Stability against breakup of an exciton on a neutral double donor with hole mass 1 and electron mass 1.25

Five point charges move in continuous three-dimensional space, with H = Σ pᵢ²/2mᵢ + Σᵢ<ⱼ qᵢqⱼ/rᵢⱼ and ħ = 1. Particles 1 to 5 have charges +2, −1, −1, −1, +1 and masses ∞, 1.25, 1.25, 1.25, 1. E is the bottom of the spectrum. No exclusion principle is imposed, as if identical particles were bosons or all had different internal states. Labels such as 12 name groups of particles. Is there a bound state, and by how much?

All bounds are rounded outwards (lower ones down, upper ones up), with T and the required −V rounded up. Percentages come from the printed numbers and, except the first trial function's, are rounded down.

By the HVZ theorem the continuum starts at the lowest breakup into two fragments. A trial energy proves binding only against lower bounds on those. A fragment with no attraction counts as 0, and a pair with attraction −g/r and ν = 1/mᵢ + 1/mⱼ has −g²/(2ν). Triples are bounded below by a verified local energy (Barta) or by their pairs, and quadruples by a splitting into triples. Upper bounds come from Gaussians or from their own breakups. Rounded outwards:
12, 13, 14: g = 2, ν = 0.8, energy −2.5
25, 35, 45: g = 1, ν = 1.8, energy [−0.2778, −0.2777]
123, 124, 134: [−3.6368, −3.6296], at least 45% below its pair 12
125, 135, 145: [−2.5046, −2.5000], not shown to be below its pair 12
235, 245, 345: [−0.2934, −0.2917], at least 5.0% below its pair 25
1234: [−3.9676, −3.8139]
1235, 1245, 1345: [−3.6610, −3.6296]
2345: [−0.4180, −0.2917]

The breakups, up to symmetry, are:
fragments | their charges | energy
123 + 45 | 0, 0 | [−3.9146, −3.9073]
1234 + 5 | −1, +1 | [−3.9676, −3.8139]
1235 + 4 | +1, −1 | [−3.6610, −3.6296]
235 + 14 | −1, +1 | [−2.7934, −2.7917]
125 + 34 | +2, −2 | [−2.5046, −2.5000]
2345 + 1 | −2, +2 | [−0.4180, −0.2917]
234 + 15 | −3, +3 | 0
The threshold is in [−3.9676, −3.9073]. If the lowest breakup has oppositely charged fragments, their 1/r tail binds them. So it's enough to get below the breakups whose fragments aren't oppositely charged, which lie at or above −3.9146 (123 + 45).

A first trial function is exp(−Σ aᵢⱼrᵢⱼ²), with a₁₂ = a₁₃ = a₁₄ = 0.74, a₂₅ = a₃₅ = a₄₅ = 0.030 and the rest zero. Its kinetic energy is (3/2)Σaν ≈ (3/2)(3 × 0.74 × 0.8 + 3 × 0.030 × 1.8) ≈ 2.91. Each ⟨1/r⟩ is √(8/(πΩ)), where Ω is the pair's resistance in a network of conductances aᵢⱼ: Ω₁₂ = Ω₁₃ = Ω₁₄ = 1.316, Ω₁₅ = 11.56, Ω₂₃ = Ω₂₄ = Ω₃₄ = 2.597, Ω₂₅ = Ω₃₅ = Ω₄₅ = 11.98. The potential energy is −6 × 1.391 + 2 × 0.4693 + 3 × 0.9902 − 3 × 0.4610 ≈ −5.82. The total, about −2.91, is 27% short of −3.9676.

Sums of such Gaussians, symmetrized and with every aᵢⱼ locally optimized as a random search adds terms, under a growing cap on their widths, give in ball arithmetic the upper bounds U. Margins are relative, and rounded down.
Gaussians | U | margin below −3.9676 | below −3.9073 (no proof) | seconds
1 | −3.64 | −8.26% | −6.85% | 0.02
4 | −4.03 | 1.57% | 3.14% | 0.1
12 | −4.10 | 3.33% | 4.93% | 0.6
35 | −4.1223 | 3.89% | 5.50% | 1.8
100 | −4.1259 | 3.98% | 5.59% | 7.0
300 | −4.1263 | 3.99% | 5.60% | 41

U first passes −3.9676 with four Gaussians. The system is bound, by at least 0.158. A separate splitting of H into triples gives E ≥ −4.737, so the binding energy is at most 0.830.

In the last trial state (⟨1/r⟩ is rounded so as to raise the energy, and ⟨r⟩ is uncertified):
pairs | qᵢqⱼ | ⟨1/r⟩ | ⟨r⟩ | ⟨r⟩ of the pair alone
12, 13, 14 | −2 | 1.7407 | 0.988 | 0.600
15 | +2 | 0.50559 | 2.55 | –
23, 24, 34 | +1 | 0.91513 | 1.53 | –
25, 35, 45 | −1 | 0.52150 | 2.63 | 2.70
Its potential energy is thus V ≤ −8.2521, and its kinetic energy is found to be T ≤ 1.6419/m₂ + 1.6419/m₃ + 1.6419/m₄ + 0.18590/m₅. For other masses the same state, best dilated, gives E ≤ −V²/(4T). That proves binding if it's below each breakup whose fragments don't have opposite charges, since a 1/r tail binds any that do. For a fragment of three or more, lighter particles keep the lower bound, and ones f times as heavy at worst multiply it by f. For example:
change | T | E ≤ | those breakups ≥ | verdict
m₂ × 0.5 | 5.4400 | −3.129 | −3.915 (123 + 45) | undecided
m₂ × 0.9 | 4.2725 | −3.984 | −3.915 (123 + 45) | bound
m₂ × 1.1 | 4.0071 | −4.248 | −4.279 (123 + 45) | undecided
m₂ × 2 | 3.4697 | −4.906 | −7.552 (123 + 45) | undecided
m₅ × 0.5 | 4.3124 | −3.947 | −3.816 (123 + 45) | bound
m₅ × 0.9 | 4.1472 | −4.105 | −3.899 (123 + 45) | bound
m₅ × 1.1 | 4.1096 | −4.142 | −3.930 (123 + 45) | bound
m₅ × 2 | 4.0336 | −4.220 | −4.022 (123 + 45) | bound
m₂, m₃ and m₄ × 0.5 | 8.0671 | −2.110 | −3.830 (123 + 45) | undecided
m₂, m₃ and m₄ × 0.9 | 4.5643 | −3.729 | −3.902 (123 + 45) | undecided
m₂, m₃ and m₄ × 1.1 | 3.7683 | −4.517 | −4.290 (123 + 45) | bound
m₂, m₃ and m₄ × 2 | 2.1562 | −7.895 | −7.631 (123 + 45) | bound
At the original masses it's enough that −V ≥ 8.0926 > √(4 × 4.1265 × 3.9676). The repulsions add up to at most 3.757 and can only raise thresholds, so they could all be 4.2% stronger.